An image state outside a metal in a pressing field

The image charge is 1, and its plane lies β = 1 behind the wall, so v = 0.25/(z + 1). In atomic units H = −½ d²/dz² + V on the continuum z > 0, with a hard wall at 0 and V = −v + 0.0001z. Enclose E, the second level.

Bounds are rounded outwards (lower ones down, upper ones up), and coefficients so as to lower each tangent and raise the parabola. Gaps and percentages come from the printed numbers.

Near 0, v ≈ 0.25 − 0.25z, and far out v ≈ 0.25/z − 0.25/z². Since V ≥ −0.25/z, the Coulomb level with one node, n = 2, gives E ≥ −0.25²/(2·2²) = −1/128. V is convex in 1/z, so it lies above its tangent at z = 16, 0.00233 − 0.2471/z. Hence E ≥ 0.00233 − 0.2471²/(2·2²) ≥ −0.00531. V is concave in z², so it lies below the parabola −0.00857 + 0.000004185z² that touches at z = 35. Its frequency is ω = √0.00000837, so E ≤ −0.00857 + 3.5ω ≤ 0.00156.

Some values, each from the unrounded v:
z | z·v | V | tangent | parabola
0.8 | 0.111 | −0.139 | −0.307 | −0.00857
3 | 0.188 | −0.0622 | −0.0800 | −0.00853
6 | 0.214 | −0.0351 | −0.0389 | −0.00842
10 | 0.227 | −0.0217 | −0.0224 | −0.00815
20 | 0.238 | −0.00990 | −0.0100 | −0.00690
30 | 0.242 | −0.00506 | −0.00591 | −0.00480
40 | 0.244 | −0.00210 | −0.00385 | −0.00187
60 | 0.246 | 0.00190 | −0.00179 | 0.00650
100 | 0.248 | 0.00752 | −1.41e-4 | 0.0333

Temple's E ≥ ⟨H⟩ − variance/(ρ − ⟨H⟩) needs a floor ρ under all but two levels. The tangent at z = 29, with n = 3, gives 0.00552 − 0.3178²/(2·3²) ≥ −0.0001. That is used as ρ.

Lehmann's and Ritz's bounds from z (1 + αz)exp(−αz), with a geometric sequence of α chosen afresh in each row. The moments (uncertified) are Ritz's, and the variance is that of the mixture with the highest Temple bound. Gaps are relative to the last ⟨v⟩.
functions | first α | ratio | ⟨z⟩ | ⟨v⟩ | variance | lower | upper | gap/⟨v⟩ | seconds, given the α
2 | 0.11 | 2 | 26.2 | 0.0129 | 3.6e-6 | −0.0045 | −0.0032 | 0.10 | 0.02
3 | 0.11 | 2 | 26.1 | 0.0130 | 1.9e-6 | −0.00386 | −0.00325 | 0.047 | 0.02
4 | 0.1 | 2 | 28.2 | 0.0121 | 7.2e-7 | −0.00341 | −0.00317 | 0.019 | 0.02
6 | 0.08 | 1.5 | 25.8 | 0.0129 | 9.1e-8 | −0.003326 | −0.003297 | 0.0022 | 0.02
9 | 0.1 | 1.3 | 25.7 | 0.0129 | 5.8e-9 | −0.0033005 | −0.0032987 | 1.4e-4 | 0.03
13 | 0.08 | 1.3 | 25.7 | 0.0129 | 2.4e-11 | −0.0032988500 | −0.0032988424 | 5.9e-7 | 0.04
18 | 0.1 | 1.2 | 25.7 | 0.0129 | 4.4e-13 | −0.00329884324 | −0.00329884310 | 1.1e-8 | 0.07

So −0.00329884324 ≤ E ≤ −0.00329884310. Half of the variance comes from z < 1.3 with two functions, and from z < 81 with 18. Relative to ⟨v⟩, the earlier lower bounds fall short of the best upper one by 35% (Coulomb) and 16% (tangent).

Some low levels:
level | tangent | parabola | lower | upper
1 | −0.02141 | −0.01046 | −0.018557 | −0.018555
2 | −0.00531 | 0.00156 | −0.003299 | −0.003298
3 | −0.0001 | 0.006037 | 0.002153 | 0.002154
4 | 0.0029 | 0.009202 | 0.005678 | 0.005681